Local energies for the spin-1/2 XXZ model on a graph of five sites and six bonds

The bonds ⟨ij⟩ are 1–2, 1–3, 2–3, 2–4, 3–4, 3–5. H = Σ J [Δ SᵢᶻSⱼᶻ − SᵢˣSⱼˣ − SᵢʸSⱼʸ], in the sector whose total Sᶻ is N below its maximum. Enclose the lowest eigenvalue E₀ for
  (a) N = 2; J = 8 on 2–3, 16 on 1–3, 3–4 and 4 elsewhere; Δ = 1
  (b) N = 2; J = 4; Δ = 2
  (c) N = 2; J = 4 on 1–2, 2–4 and 8 elsewhere; Δ = 1

Bounds are rounded outwards (lower ones down, upper ones up). Percentages come from the rounded numbers as printed.

(a) No off-diagonal element is positive, so by Perron–Frobenius some ground state is nonnegative and has every symmetry. Up to the site permutation (1 4), the amplitudes (with their weights) are ψ₁ on ↓↓↑↑↑ (2), ψ₂ on ↓↑↓↑↑ (2), ψ₃ on ↓↑↑↓↑ (1), ψ₄ on ↓↑↑↑↓ (2), ψ₅ on ↑↓↓↑↑ (1), ψ₆ on ↑↓↑↑↓ (1), ψ₇ on ↑↑↓↑↓ (1). The weight w counts the configurations that share an amplitude. H is symmetric for the squared norm Σ wψ², and ⟨H⟩ = Σ wψ(Hψ)/Σ wψ². On the amplitudes, H acts as
  (Hψ)₁ = −ψ₁ − 4ψ₂ − 2ψ₃ − 8ψ₅
  (Hψ)₂ = −4ψ₁ − 3ψ₂ − 8ψ₃ − 2ψ₄ − 2ψ₅
  (Hψ)₃ = −4ψ₁ − 16ψ₂ − 7ψ₃
  (Hψ)₄ = −2ψ₂ + ψ₄ − 2ψ₆ − 8ψ₇
  (Hψ)₅ = −16ψ₁ − 4ψ₂ − 9ψ₅ − 2ψ₆
  (Hψ)₆ = −4ψ₄ − 2ψ₅ + 3ψ₆ − 4ψ₇
  (Hψ)₇ = −16ψ₄ − 4ψ₆ − 7ψ₇
The row sums are −15, −19, −27, −11, −31, −7, −27, so E₀ ≥ −31 (Gershgorin).

For any positive ψ, the lowest level is a weighted average of the entry-by-entry ratios Hψ/ψ, as the overlap of ψ with that nonnegative ground state shows. So the least ratio is a lower bound (Barta), while ⟨H⟩ is an upper bound. ψ = (3, 3, 4, 2, 5, 2, 3) gives Hψ = (−63, −67, −88, −32, −109, −24, −61), with ratios of about −21, −22.33, −22, −16, −21.8, −12, −20.33. The least gives E₀ ≥ −67/3 ≥ −22.3334, and ⟨H⟩ = (−378 − 402 − 352 − 128 − 545 − 48 − 183)/(18 + 18 + 16 + 8 + 25 + 4 + 9) = −1018/49 ≤ −20.7755.

ψ = (12, 13, 18, 4, 20, 4, 6) gives Hψ = (−260, −279, −382, −78, −432, −68, −122), with ratios of about −21.67, −21.46, −21.22, −19.5, −21.6, −17, −20.33. The least gives E₀ ≥ −65/3 ≥ −21.6667, and ⟨H⟩ = (−6240 − 7254 − 6876 − 624 − 8640 − 272 − 732)/(288 + 338 + 324 + 32 + 400 + 16 + 36) ≤ −21.3654.

ψ = (36, 38, 52, 9, 60, 9, 13) gives Hψ = (−772, −812, −1116, −189, −1286, −181, −271), with ratios of about −21.44, −21.37, −21.46, −21, −21.43, −20.11, −20.85. The least gives E₀ ≥ −279/13 ≥ −21.4616, and ⟨H⟩ = (−55584 − 61712 − 58032 − 3402 − 77160 − 1629 − 3523)/(2592 + 2888 + 2704 + 162 + 3600 + 81 + 169) ≤ −21.4039.

Hence −21.4616 ≤ E₀ ≤ −21.4039, a gap of 0.47% of the trial energy's depth below the best unsymmetrized configuration (at −9). Numerically (uncertified) E₀ ≈ −21.4064, so the lower bound has 96% of the slack.

(b) Now
  (Hψ)₁ = −2ψ₂ − 2ψ₃ − 2ψ₅
  (Hψ)₂ = −2ψ₁ − 4ψ₂ − 2ψ₃ − 2ψ₄ − 2ψ₅
  (Hψ)₃ = −4ψ₁ − 4ψ₂ − 4ψ₃
  (Hψ)₄ = −2ψ₂ − 2ψ₆ − 2ψ₇
  (Hψ)₅ = −4ψ₁ − 4ψ₂ − 8ψ₅ − 2ψ₆
  (Hψ)₆ = −4ψ₄ − 2ψ₅ − 4ψ₆ − 2ψ₇
  (Hψ)₇ = −4ψ₄ − 2ψ₆
The row sums are −6, −12, −12, −6, −18, −12, −6, so E₀ ≥ −18.

ψ = (2, 3, 3, 2, 6, 3, 2) gives Hψ = (−24, −38, −32, −16, −74, −36, −14), with ratios of about −12, −12.67, −10.67, −8, −12.33, −12, −7. The least gives E₀ ≥ −38/3 ≥ −12.6667, and ⟨H⟩ = (−96 − 228 − 96 − 64 − 444 − 108 − 28)/(8 + 18 + 9 + 8 + 36 + 9 + 4) = −266/23 ≤ −11.5652.

ψ = (4, 6, 5, 3, 12, 5, 2) gives Hψ = (−46, −72, −60, −26, −146, −60, −22), with ratios of about −11.5, −12, −12, −8.67, −12.17, −12, −11. The least gives E₀ ≥ −73/6 ≥ −12.1667, and ⟨H⟩ = (−368 − 864 − 300 − 156 − 1752 − 300 − 44)/(32 + 72 + 25 + 18 + 144 + 25 + 4) = −11.825.

ψ = (25, 38, 32, 13, 79, 29, 10) gives Hψ = (−298, −450, −380, −154, −942, −346, −110), with ratios of about −11.92, −11.84, −11.875, −11.85, −11.92, −11.93, −11. The least gives E₀ ≥ −346/29 ≥ −11.9311, and ⟨H⟩ = (−14900 − 34200 − 12160 − 4004 − 74418 − 10034 − 1100)/(1250 + 2888 + 1024 + 338 + 6241 + 841 + 100) ≤ −11.8921.

Hence −11.9311 ≤ E₀ ≤ −11.8921, a gap of 1.0% of the trial energy's depth below the best unsymmetrized configuration (at −8). Numerically E₀ ≈ −11.8929, so the lower bound has 98% of the slack.

(c) Now
  (Hψ)₁ = −4ψ₂ − 2ψ₃ − 4ψ₅
  (Hψ)₂ = −4ψ₁ − 4ψ₂ − 4ψ₃ − 4ψ₄ − 2ψ₅
  (Hψ)₃ = −4ψ₁ − 8ψ₂ − 2ψ₃
  (Hψ)₄ = −4ψ₂ − 2ψ₆ − 4ψ₇
  (Hψ)₅ = −8ψ₁ − 4ψ₂ − 6ψ₅ − 4ψ₆
  (Hψ)₆ = −4ψ₄ − 4ψ₅ − 2ψ₆ − 4ψ₇
  (Hψ)₇ = −8ψ₄ − 4ψ₆ − 2ψ₇
The row sums are −10, −18, −14, −10, −22, −14, −14, so E₀ ≥ −22.

ψ = (3, 4, 4, 2, 6, 3, 2) gives Hψ = (−48, −64, −52, −30, −88, −46, −32), with ratios of about −16, −16, −13, −15, −14.67, −15.33, −16. The least gives E₀ ≥ −16, and ⟨H⟩ = (−288 − 512 − 208 − 120 − 528 − 138 − 64)/(18 + 32 + 16 + 8 + 36 + 9 + 4) = −1858/123 ≤ −15.1056.

ψ = (8, 11, 9, 6, 15, 8, 6) gives Hψ = (−122, −166, −138, −84, −230, −124, −92), with ratios of about −15.25, −15.09, −15.33, −14, −15.33, −15.5, −15.33. The least gives E₀ ≥ −31/2 = −15.5, and ⟨H⟩ = (−1952 − 3652 − 1242 − 1008 − 3450 − 992 − 552)/(128 + 242 + 81 + 72 + 225 + 64 + 36) = −803/53 ≤ −15.1509.

ψ = (47, 63, 53, 32, 89, 47, 34) gives Hψ = (−714, −958, −798, −482, −1350, −714, −512), with ratios of about −15.19, −15.21, −15.06, −15.06, −15.17, −15.19, −15.06. The least gives E₀ ≥ −958/63 ≥ −15.2064, and ⟨H⟩ = (−67116 − 120708 − 42294 − 30848 − 120150 − 33558 − 17408)/(4418 + 7938 + 2809 + 2048 + 7921 + 2209 + 1156) ≤ −15.1613.

Hence −15.2064 ≤ E₀ ≤ −15.1613, a gap of 0.49% of the trial energy's depth below the best unsymmetrized configuration (at −6). Numerically E₀ ≈ −15.1615, so the lower bound has over 99% of the slack.